Bazley's projection for a perturbed oscillator in two dimensions

(a) A particle in two dimensions has H = −∇² + V with V = V₀ + P, V₀ = r²/4 and P = 2/(r² + 1) (ħ²/2m = 1). E₀ is its lowest energy with angular momentum ℓ = 1. Bound E₀ from below using only matrix elements of 1/P.
(b) As in (a), with V₀ = 4r².

Bounds are rounded outwards (lower ones down, upper ones up). Gaps and percentages come from the rounded numbers as printed.

(a) Writing ψ = re^(iθ)f(r) makes f a radial function in 4 dimensions, with ∇²f = f″ + 3f′/r and weight r³.

With V₀ alone the levels are eₙ = (1/2)(4n + 4), so E₀ ≥ 2. As P > 0, Cauchy–Schwarz gives P ≥ Σ|φᵢ⟩(M⁻¹)ᵢⱼ⟨φⱼ| over the first few eigenfunctions, with Mᵢⱼ = (φᵢ, φⱼ/P). This leaves all other levels unmoved. Here 1/P = r²/2 + 1/2. In units of ‖φ₀‖², integrals are averages over e^(−r²/2), with ⟨rⁿ⁺²⟩/⟨rⁿ⟩ = n + 4.

Start with φ₀ = e^(−r²/4):
  M₀₀ = ⟨1/2 + r²/2⟩ = 1/2 + 2 = 5/2
The lowest level moves to 2 + 2/5 = 12/5, which is under e₁ = 4 and so bounds E₀.

Add φ₁ = (1 − r²/4)e^(−r²/4), of energy 4 and squared norm 1/2:
  M₀₁ = ⟨1/2 + 3r²/8 − r⁴/8⟩ = 1/2 + 3/2 − 3 = −1
  M₁₁ = ⟨1/2 + r²/4 − 7r⁴/32 + r⁶/32⟩ = 1/2 + 1 − 21/4 + 6 = 9/4
On this span the operator is diag(e) + M⁻¹diag(‖φ‖²) = [[92/37, 4/37], [8/37, 158/37]]. Its characteristic equation 37E² − 250E + 392 = 0 has no root below 2.473, which is under e₂ = 6 and so bounds E₀.

Add φ₂ = (1 − r²/2 + r⁴/24)e^(−r²/4), of energy 6 and squared norm 1/3:
  M₀₂ = ⟨1/2 + r²/4 − 11r⁴/48 + r⁶/48⟩ = 1/2 + 1 − 11/2 + 4 = 0
  M₁₂ = ⟨1/2 + r²/8 − 7r⁴/24 + 5r⁶/64 − r⁸/192⟩ = 1/2 + 1/2 − 7 + 15 − 10 = −1
  M₂₂ = ⟨1/2 − r⁴/3 + 7r⁶/48 − 23r⁸/1152 + r¹⁰/1152⟩ = 1/2 − 8 + 28 − 115/3 + 20 = 13/6
On this span the operator is diag(e) + M⁻¹diag(‖φ‖²) = [[908/361, 52/361, 16/361], [104/361, 1574/361, 40/361], [48/361, 60/361, 2240/361]]. Its characteristic equation 361E³ − 4722E² + 19336E − 24448 = 0 has no root below 2.491, which is under e₃ = 8 and so bounds E₀.

Upper bound. Take f = (1 + r²)φ with φ = e^(−r²/3), where the prefactor cancels the denominator of P. Averaging over the normalized φ², ⟨rⁿ⁺²⟩/⟨rⁿ⟩ = 3(n + 4)/4, so ⟨r²⟩ = 3, ⟨r⁴⟩ = 27/2 and ⟨r⁶⟩ = 81. Then
  norm = ⟨r⁴ + 2r² + 1⟩ = 27/2 + 6 + 1 = 41/2
  kinetic = ⟨4r⁶/9 − 16r⁴/9 + 16r²/9⟩ = 36 − 24 + 16/3 = 52/3
  potential = ⟨r⁶/4 + r⁴/2 + 9r²/4 + 2⟩ = 81/4 + 27/4 + 27/4 + 2 = 143/4
and E₀ ≤ (52/3 + 143/4)/(41/2) = 637/246 < 2.590.

So 2.491 ≤ E₀ ≤ 2.590, a gap of 20% of the shift that P causes (0.503). Numerically (uncertified) E₀ ≈ 2.5034. On the same scale the lower bounds 2.000, 2.400, 2.473 and 2.491 miss it by 100%, 21%, 6.0% and 2.5%, and the upper by 17%.

(b) With V₀ alone the levels are eₙ = 2(4n + 4), so E₀ ≥ 8. Here 1/P = r²/2 + 1/2. In units of ‖φ₀‖², integrals are averages over e^(−2r²), with ⟨rⁿ⁺²⟩/⟨rⁿ⟩ = (n + 4)/4.

Start with φ₀ = e^(−r²):
  M₀₀ = ⟨1/2 + r²/2⟩ = 1/2 + 1/2 = 1
The lowest level moves to 8 + 1 = 9, which is under e₁ = 16 and so bounds E₀.

Add φ₁ = (1 − r²)e^(−r²), of energy 16 and squared norm 1/2:
  M₀₁ = ⟨1/2 − r⁴/2⟩ = 1/2 − 3/4 = −1/4
  M₁₁ = ⟨1/2 − r²/2 − r⁴/2 + r⁶/2⟩ = 1/2 − 1/2 − 3/4 + 3/2 = 3/4
On this span the operator is diag(e) + M⁻¹diag(‖φ‖²) = [[100/11, 2/11], [4/11, 184/11]]. Its characteristic equation 11E² − 284E + 1672 = 0 has no root below 9.082, which is under e₂ = 24 and so bounds E₀.

Add φ₂ = (1 − 2r² + 2r⁴/3)e^(−r²), of energy 24 and squared norm 1/3:
  M₀₂ = ⟨1/2 − r²/2 − 2r⁴/3 + r⁶/3⟩ = 1/2 − 1/2 − 1 + 1 = 0
  M₁₂ = ⟨1/2 − r² − r⁴/6 + r⁶ − r⁸/3⟩ = 1/2 − 1 − 1/4 + 3 − 5/2 = −1/4
  M₂₂ = ⟨1/2 − 3r²/2 + 2r⁴/3 + 4r⁶/3 − 10r⁸/9 + 2r¹⁰/9⟩ = 1/2 − 3/2 + 1 + 4 − 25/3 + 5 = 2/3
On this span the operator is diag(e) + M⁻¹diag(‖φ‖²) = [[173/19, 4/19, 1/19], [8/19, 320/19, 4/19], [3/19, 6/19, 467/19]]. Its characteristic equation 19E³ − 960E² + 15028E − 71560 = 0 has no root below 9.0933, which is under e₃ = 32 and so bounds E₀.

Upper bound. Take f = (1 + r²)φ with φ = e^(−3r²/2), where the prefactor cancels the denominator of P. Averaging over the normalized φ², ⟨rⁿ⁺²⟩/⟨rⁿ⟩ = (n + 4)/6, so ⟨r²⟩ = 2/3, ⟨r⁴⟩ = 2/3 and ⟨r⁶⟩ = 8/9. Then
  norm = ⟨r⁴ + 2r² + 1⟩ = 2/3 + 4/3 + 1 = 3
  kinetic = ⟨9r⁶ + 6r⁴ + r²⟩ = 8 + 4 + 2/3 = 38/3
  potential = ⟨4r⁶ + 8r⁴ + 6r² + 2⟩ = 32/9 + 16/3 + 4 + 2 = 134/9
and E₀ ≤ (38/3 + 134/9)/3 = 248/27 < 9.1852.

So 9.0933 ≤ E₀ ≤ 9.1852, a gap of 8.4% of the shift that P causes (1.10). Numerically (uncertified) E₀ ≈ 9.09628. On the same scale the lower bounds 8.0000, 9.0000, 9.0820 and 9.0933 miss it by 100%, 8.8%, 1.3% and 0.27%, and the upper by 8.1%.